24 strictly correlated electrons in a Gaussian cloud with a power-law core

In continuous three-dimensional space, 24 electrons have a density ρ that is the sum of a part ∝ (1 + r²/4)⁻⁴, holding 1, and a part ∝ exp(−r²/25), holding 23. Pairs at distance d repel with w = 1/d. V is the least mean repulsion of any plan, a joint distribution of the 24 positions with density ρ.

Bounds on V are rounded outwards (lower ones down, upper ones up), and percentages come from the printed numbers unless stated otherwise.

A first bound uses only ∫r²ρ = 1·4 + 23·37.5 = 866.5. As Σ_{i<j} d² = 24Σ|r_i|² − |Σr_i|², the mean d² of the 276 pairs is at most (2/23)·866.5 ≈ 75.35, and since w is falling and convex in d², V is at least 276 times w at that d²: V ≥ 31.7.

Upper bounds. The mean number N(r) within r is 1, 2, … at r = 1.53, 2.16, 2.63, 3.03, 3.37, 3.68, 3.98, 4.25, 4.52, 4.79, 5.05, 5.31, 5.57, 5.85, 6.13, 6.42, 6.74, 7.08, 7.45, 7.88, 8.40, 9.06, 10.1. Cut ρ into 2400 thin shells of equal weight, deal them into 100 equally likely configurations, optimize each one's angles and rotate it at random. Placing electrons at N(r) = t, 1 + t, 2 + t, … for 0 < t < 1 gives V ≤ 40.120, the zigzag t, 2 − t, 2 + t, 4 − t, 4 + t, … gives 40.099, and annealing the deal gives 40.083 (18 s).

Lower bounds. Suppose w ≥ g = u(r) + u(r′) + Σ_{l≤L} K_l(r, r′) P_l(cos θ) at all radii and mutual angles θ, where each kernel K_l is positive semidefinite. Summed over all pairs and self-pairs, its term is a sum of squared multipole moments, which average at least those of ρ (zero for l > 0). So V ≥ 23∫ρu + ½∬ρρK₀ − ½Σ∫ρK_l(r, r). A semidefinite program finds g in 22 radial splines, and interval arithmetic checks it everywhere, lowering it slightly where needed. Gaps to the best plan are relative to its repulsion:
L | unknowns | V ≥ | gap | time | g at r = r′ = 5.3
0 | 253 | 28.260 | 29% | 5 s | 0.094
1 | 506 | 36.970 | 7.8% | 9 s | 0.133 + 0.061 cos θ
2 | 759 | 38.870 | 3.0% | 16 s | 0.145 + 0.078 cos θ + 0.027 P₂
3 | 1012 | 39.752 | 0.83% | 17 s | 0.154 + 0.096 cos θ + 0.048 P₂ + 0.019 P₃
4 | 1265 | 39.981 | 0.25% | 17 s | 0.159 + 0.105 cos θ + 0.060 P₂ + 0.028 P₃ + 0.009 P₄
6 | 1771 | 40.049 | 0.085% | 27 s | 0.161 + 0.111 cos θ + 0.068 P₂ + 0.036 P₃ + 0.015 P₄ + 0.005 P₅
8 | 2277 | 40.050 | 0.082% | 46 s | 0.161 + 0.111 cos θ + 0.068 P₂ + 0.036 P₃ + 0.015 P₄ + 0.004 P₅
Terms of g under 0.0005 in size are left out.

So 40.050 ≤ V ≤ 40.083. What follows is uncertified. In the best plan, multipole fluctuations account for 3% of the unrounded gap (l = 2), 8% (l = 3), 4% (l = 4) and 4% (l = 5). The rest is any other l, w − g on the plan's pairs, and discretization.

The bound's derivative approximates the Kantorovich potential v = δV/δρ; a trap −v would balance the repulsion. The last three columns are averages over the best plan, for an electron at r and for the count within r:
r | N(r) | ρ | v − v(12) | r² × outward force | distance to nearest neighbour | count's variance
0.77 | 0.20 | 0.091 | 3.19 | 0.10 | 2.9 | 0.2
1.2 | 0.59 | 0.061 | 3.10 | 0.35 | 2.8 | 0.2
2.7 | 3.16 | 0.026 | 2.63 | 2.66 | 3.1 | 0.4
3.6 | 5.73 | 0.020 | 2.29 | 5.02 | 3.4 | 0.5
4.3 | 8.17 | 0.016 | 2.02 | 7.15 | 3.8 | 0.5
5 | 10.82 | 0.012 | 1.75 | 9.32 | 3.8 | 0.5
5.6 | 13.10 | 0.0094 | 1.53 | 11.16 | 4.3 | 1.2
6.4 | 15.92 | 0.0064 | 1.26 | 13.42 | 4.6 | 0.5
7.2 | 18.34 | 0.0042 | 1.01 | 15.25 | 5.0 | 0.7
8.3 | 20.83 | 0.0021 | 0.709 | 17.17 | 5.7 | 0.5
11 | 23.51 | 0.00026 | 0.155 | 20.20 | 7.2 | 0.2
12 | 23.79 | 0.00010 | 0 | 20.80 | 8.0 | 0.2

How closely the rounded series for g follow w at r = r′ = 5.3 (rounded and not yet lowered, they can slightly exceed it):
θ | w | L = 2 | L = 4 | L = 8
15° | 0.723 | 0.245 | 0.343 | 0.371
30° | 0.365 | 0.229 | 0.297 | 0.311
45° | 0.247 | 0.207 | 0.240 | 0.243
60° | 0.189 | 0.181 | 0.189 | 0.188
75° | 0.155 | 0.154 | 0.154 | 0.154
90° | 0.133 | 0.132 | 0.132 | 0.133
105° | 0.119 | 0.114 | 0.119 | 0.118
120° | 0.109 | 0.103 | 0.109 | 0.108
150° | 0.098 | 0.094 | 0.097 | 0.097
180° | 0.094 | 0.094 | 0.095 | 0.093

Each program's dual is a relaxed pair distribution. In any plan 24 + 2⟨Σ_{i<j} P_l(cos θ)⟩ is a mean square, but these distributions need to keep it nonnegative only for l ≤ L:
l | L = 2 | L = 4 | L = 8 | plan
1 | 0.1 | 0.2 | 0.1 | 0.1
2 | 0.3 | 1.0 | 1.4 | 1.4
3 | −244 | 0.4 | 0.6 | 0.7
4 | 203 | 10 | 12 | 10
5 | 12 | −87 | 4 | 2.4
6 | 179 | 143 | 5 | 15